Which excitation classes a density-matrix bound needs: AlS⁻, (10e, 8o)

The bond length is set to 2.09 Å. H is the Coulomb Hamiltonian of 10 electrons in the 8 natural orbitals of a ¹A₁ CASSCF/cc-pVDZ solution, with 10 inner orbitals (6 a₁, 2 b₁, 2 b₂) kept full. This finite model is defined by its integrals in double precision, and its lower bounds say nothing about the continuum.

Orbitals (C2v labels; main atomic weights; outer means beyond the valence shells):
1 (a₁): σ on Al; Al 3s 78%, S 3s 10%
2 (a₁): σ; S 3s 68%, Al 3p 28%
3 (b₁), 4 (b₂): π; S 3p 83%, Al 3p 16%
5 (a₁): σ on S; S 3p 78%, S 3s 9%
6 (b₁), 7 (b₂): π*; Al 3p 54%, S 3p 14%, non-valence 32%
8 (a₁): partly outer σ

The determinant Φ with occupations |22222000⟩ lies at −639.5142 hartree. E is H's lowest singlet eigenvalue, in millihartree (mEh) from there, and −E will be called the correlation energy. If operators are sorted by whether each index is filled or empty in Φ, which classes tighten the lower bound?

Energy bounds are rounded outwards (lower ones down, upper ones up). The gaps and percentages that follow come from the printed numbers.

⟨H⟩ is linear in the one- and two-electron density matrices (the moments), so its minimum under conditions that every state obeys is a lower bound, here certified in interval arithmetic. The minimizing moments are called the optimum. With annihilators a, occupations n = a†a and their total N, ⟨B†B⟩ ≥ 0 for any linear combination B of monomials aa (D), a†a† (Q) or a†a (G). For aaa (T1) or a†aa (T2), the three-electron terms cancel in ⟨B†B + BB†⟩ ≥ 0. The moments are spin-invariant, and obey the sum rules ⟨X(N − 10)⟩ = ⟨XS_z⟩ = 0 for X = 1 or a†a.

Full CI (328 ¹A₁ functions) gives a state Ψ with the leading weights |22222000⟩ 0.957, |22112110⟩ 0.0083, |22121101⟩ 0.0059, |22211011⟩ 0.0059, |22022200⟩ 0.0053, |22202020⟩ 0.0053 and occupations 1.998, 1.997, 1.973, 1.973, 1.972, 0.032, 0.032, 0.022. Ψ proves E ≤ −55.9979 and is numerically exact, so a lower bound's gap to that is its own slack. DQG gives E ≥ −60.11 in 0.3 s, a gap of 4.1121 mEh, or 7.3% of the correlation energy.

Write o for an annihilator on the filled orbitals 1, 2, 3, 4 and 5, and v for one on the empty 6, 7 and 8. The column Φ has ⟨B†B⟩, or ⟨B†B + BB†⟩, in Φ for a monomial B on distinct spin orbitals. Moments are uncertified. Barring one class of monomials from the B of DQG gives:
class | monomials | Φ | E ≥ without it | factor on the gap
oo (D) | C(10,2) = 45 | 1 | −61.76 | ×1.40
ov (D) | 10×6 = 60 | 0 | −60.11 | ×1.00
vv (D) | C(6,2) = 15 | 0 | −61.76 | ×1.40
o†o† (Q) | C(10,2) = 45 | 0 | −73.26 | ×4.20
o†v† (Q) | 10×6 = 60 | 0 | −63.28 | ×1.77
v†v† (Q) | C(6,2) = 15 | 1 | −69.92 | ×3.39
o†o (G) | 10×10 = 100 | 0 | −70.23 | ×3.46
o†v (G) | 10×6 = 60 | 0 | −290 | ×56.9
v†o (G) | 6×10 = 60 | 1 | −285 | ×55.7
v†v (G) | 6×6 = 36 | 0 | −62.74 | ×1.64

Without oo, the optimum violates D, for example on orbitals 3 [π] and 6, 7 [π*]. Take B₁ = a₃↓a₃↑, B₂ = a₆↓a₆↑ and B₃ = a₇↓a₇↑.
rounded mean of | Ψ | optimum
B₁†B₁ = n₃↑n₃↓ | 0.9787 | 0.9777
B₂†B₂ = n₆↑n₆↓ | 0.0086 | 0.0083
B₃†B₃ = n₇↑n₇↓ | 0.0086 | 0.0083
B₁†B₂ = a†₃↑a†₃↓a₆↓a₆↑ | −0.0742 | −0.0881
B₁†B₃ = a†₃↑a†₃↓a₇↓a₇↑ | −0.0071 | −0.0062
B₂†B₃ = a†₆↑a†₆↓a₇↓a₇↑ | 0.0037 | −0.0048
For B = B₁ + 8B₂ + 4B₃, the last column gives ⟨B†B⟩ = 0.9777 + 64×0.0083 + 16×0.0083 − 16×0.0881 − 8×0.0062 − 64×0.0048 = −0.1247, against 0.6595 in Ψ.

Without o†o†, the optimum violates Q, for example on orbitals 3, 4 [π]. Take B₁ = a†₃↑a†₃↓ and B₂ = a†₄↑a†₄↓.
rounded mean of | Ψ | optimum
B₁†B₁ = (1−n₃↑)(1−n₃↓) = 1 − n₃↑ − n₃↓ + n₃↑n₃↓ | 0.006 | 0.004
B₂†B₂ = (1−n₄↑)(1−n₄↓) = 1 − n₄↑ − n₄↓ + n₄↑n₄↓ | 0.006 | 0.004
B₁†B₂ = a₃↓a₃↑a†₄↑a†₄↓ = a†₄↑a†₄↓a₃↓a₃↑ | 0.001 | −0.011
In the last column the cross term's size exceeds the Cauchy–Schwarz limit √(0.004×0.004) = 0.004. For B = B₁ + B₂, ⟨B†B⟩ = 0.004 + 0.004 − 2×0.011 = −0.014, against 0.014 in Ψ.

Without o†v, the optimum violates G, for example on orbitals 3, 4 [π] and 6, 7 [π*]. Take B₁ = a†₇↑a₄↑, B₂ = a†₇↓a₄↓ and B₃ = a†₃↑a₆↑.
rounded mean of | Ψ | optimum
B₁†B₁ = n₄↑(1−n₇↑) = n₄↑ − n₄↑n₇↑ | 0.983 | 0.914
B₂†B₂ = n₄↓(1−n₇↓) = n₄↓ − n₄↓n₇↓ | 0.983 | 0.914
B₃†B₃ = (1−n₃↑)n₆↑ = n₆↑ − n₃↑n₆↑ | 0.013 | 0.084
B₁†B₂ = a†₄↑a₇↑a†₇↓a₄↓ = −a†₄↑a†₇↓a₇↑a₄↓ | 0.007 | 0.001
B₁†B₃ = a†₄↑a₇↑a†₃↑a₆↑ = a†₃↑a†₄↑a₇↑a₆↑ | −0.037 | −0.276
B₂†B₃ = a†₄↓a₇↓a†₃↑a₆↑ = a†₃↑a†₄↓a₇↓a₆↑ | −0.052 | −0.276
For B = B₁ + B₂ + 3B₃, the last column gives ⟨B†B⟩ = 0.914 + 0.914 + 9×0.084 + 2×0.001 − 6×0.276 − 6×0.276 = −0.726, against 1.563 in Ψ.

Now add one three-index class to DQG. An eigenvalue is the least value of a condition's mean square over B with coefficients of norm 1, here at the DQG optimum (– if above −10⁻⁵).
class | monomials | Φ | eigenvalue | E ≥ | gap closed
ooo (T1) | C(10,3) = 120 | 1 | – | −60.11 | 0%
oov (T1) | C(10,2)×6 = 270 | 0 | −0.0042 | −58.94 | 28%
ovv (T1) | 10×C(6,2) = 150 | 0 | −0.0033 | −59.54 | 14%
vvv (T1) | C(6,3) = 20 | 1 | – | −60.11 | 0%
o†oo (T2) | 10×C(10,2) = 450 | 0 | −0.00099 | −60.03 | 1.9%
o†ov (T2) | 10×10×6 = 600 | 0 | −0.0033 | −58.87 | 30%
o†vv (T2) | 10×C(6,2) = 150 | 1 | – | −60.11 | 0%
v†oo (T2) | 6×C(10,2) = 270 | 1 | – | −60.11 | 0%
v†ov (T2) | 6×10×6 = 360 | 0 | −0.0027 | −59.48 | 15%
v†vv (T2) | 6×C(6,2) = 90 | 0 | – | −60.11 | 0%

Within o†ov, the DQG optimum violates T2, for example on orbitals 3 [π], 5 [σ on S], 6 [π*] and 8 [partly outer σ]. Take B₁ = a†₅↓a₆↓a₅↑ and B₂ = a†₃↑a₈↑a₅↑ (braces are anticommutators).
rounded mean of | Ψ | DQG
{B₁†, B₁} = n₅↑(1−n₅↓)n₆↓ + (1−n₅↑)n₅↓(1−n₆↓) = n₅↓ − n₅↑n₅↓ + n₅↑n₆↓ − n₅↓n₆↓ | 0.0067 | 0.0050
{B₂†, B₂} = (1−n₃↑)n₅↑n₈↑ + n₃↑(1−n₅↑)(1−n₈↑) | 0.0045 | 0.0015
{B₁†, B₂} = −[n₅↑ + (1−n₅↑)]a†₃↑a†₆↓a₈↑a₅↓ = −a†₃↑a†₆↓a₈↑a₅↓ | −0.0022 | −0.0035
In the last column the cross term's size exceeds the Cauchy–Schwarz limit √(0.0050×0.0015) = 0.0027. For B = B₁ + 2B₂, ⟨B†B + BB†⟩ = 0.0050 + 4×0.0015 − 4×0.0035 = −0.0030, against 0.0159 in Ψ. Alone, this 2×2 block gives E ≥ −60.09, closing 0.5% of the gap.

Two classes in the same B also bring their cross terms. The best six of the 21 pairs within T1 or T2:
pair | their separate shares | E ≥ | gap closed
o†ov with v†oo | 30% and 0% | −58.05 | 50%
o†oo with v†ov | 1.9% and 15% | −58.12 | 48%
o†ov with v†vv | 30% and 0% | −58.20 | 46%
o†oo with o†ov | 1.9% and 30% | −58.50 | 39%
o†ov with v†ov | 30% and 15% | −58.52 | 39%
ooo with ovv | 0% and 14% | −58.73 | 34%

Across o†ov and v†oo, the DQG optimum violates T2, for example on orbitals 3 [π], 5 [σ on S] and 6 [π*]. Take B₁ = a†₆↓a₅↓a₃↑ and B₂ = a†₅↑a₆↑a₃↑.
rounded mean of | Ψ | DQG
{B₁†, B₁} = n₃↑n₅↓(1−n₆↓) + (1−n₃↑)(1−n₅↓)n₆↓ = n₆↓ + n₃↑n₅↓ − n₃↑n₆↓ − n₅↓n₆↓ | 0.9681 | 0.9697
{B₂†, B₂} = n₃↑(1−n₅↑)n₆↑ + (1−n₃↑)n₅↑(1−n₆↑) | 0.0027 | 0.0016
{B₁†, B₂} = [n₃↑ + (1−n₃↑)]a†₅↑a†₅↓a₆↓a₆↑ = a†₅↑a†₅↓a₆↓a₆↑ | −0.0417 | −0.0530
In the last column the cross term's size exceeds the Cauchy–Schwarz limit √(0.9697×0.0016) = 0.0394. For B = B₁ + 13B₂, ⟨B†B + BB†⟩ = 0.9697 + 169×0.0016 − 26×0.0530 = −0.1379, against 0.3402 in Ψ. Alone, this 2×2 block gives E ≥ −60.05, closing 1.5% of the gap.

Across o†oo and v†ov, the DQG optimum violates T2, for example on orbitals 3, 4 [π] and 6 [π*]. Take B₁ = a†₄↓a₄↑a₃↑ and B₂ = a†₆↓a₆↑a₃↑.
rounded mean of | Ψ | DQG
{B₁†, B₁} = n₃↑n₄↑(1−n₄↓) + (1−n₃↑)(1−n₄↑)n₄↓ = n₄↓ + n₃↑n₄↑ − n₃↑n₄↓ − n₄↑n₄↓ | 0.0061 | 0.0043
{B₂†, B₂} = n₃↑n₆↑(1−n₆↓) + (1−n₃↑)(1−n₆↑)n₆↓ | 0.0006 | 0.0001
{B₁†, B₂} = [n₃↑ + (1−n₃↑)]a†₄↑a†₆↓a₆↑a₄↓ = a†₄↑a†₆↓a₆↑a₄↓ | 0.0011 | 0.0026
In the last column the cross term's size exceeds the Cauchy–Schwarz limit √(0.0043×0.0001) = 0.0007. For B = B₁ − 2B₂, ⟨B†B + BB†⟩ = 0.0043 + 4×0.0001 − 4×0.0026 = −0.0057, against 0.0041 in Ψ. Alone, this 2×2 block gives E ≥ −60.09, closing 0.5% of the gap.

From the best pair, classes are added according to the eigenvalue that they expose at the last optimum.
added | eigenvalue | spin-adapted operators | E ≥ | gap over −E | DQG gap closed | seconds
o†ov, v†oo | −0.0053 | 330 | −58.05 | 3.7% | 50% | 0.6
v†vv | −0.0013 | 366 | −57.422 | 2.5% | 65% | 0.8
v†ov | −0.00040 | 501 | −57.190 | 2.1% | 71% | 1.2
o†oo | −0.00065 | 676 | −56.370 | 0.66% | 91% | 2.0
o†vv | −0.00018 | 736 | −56.1613 | 0.29% | 96% | 2.2
ooo, oov, ovv, vvv | not calculated | 960 | −56.1613 | 0.29% | 96% | 2.7

With 34% of the operators, o†ov and v†oo bring 52% of what all of T1 and T2 bring.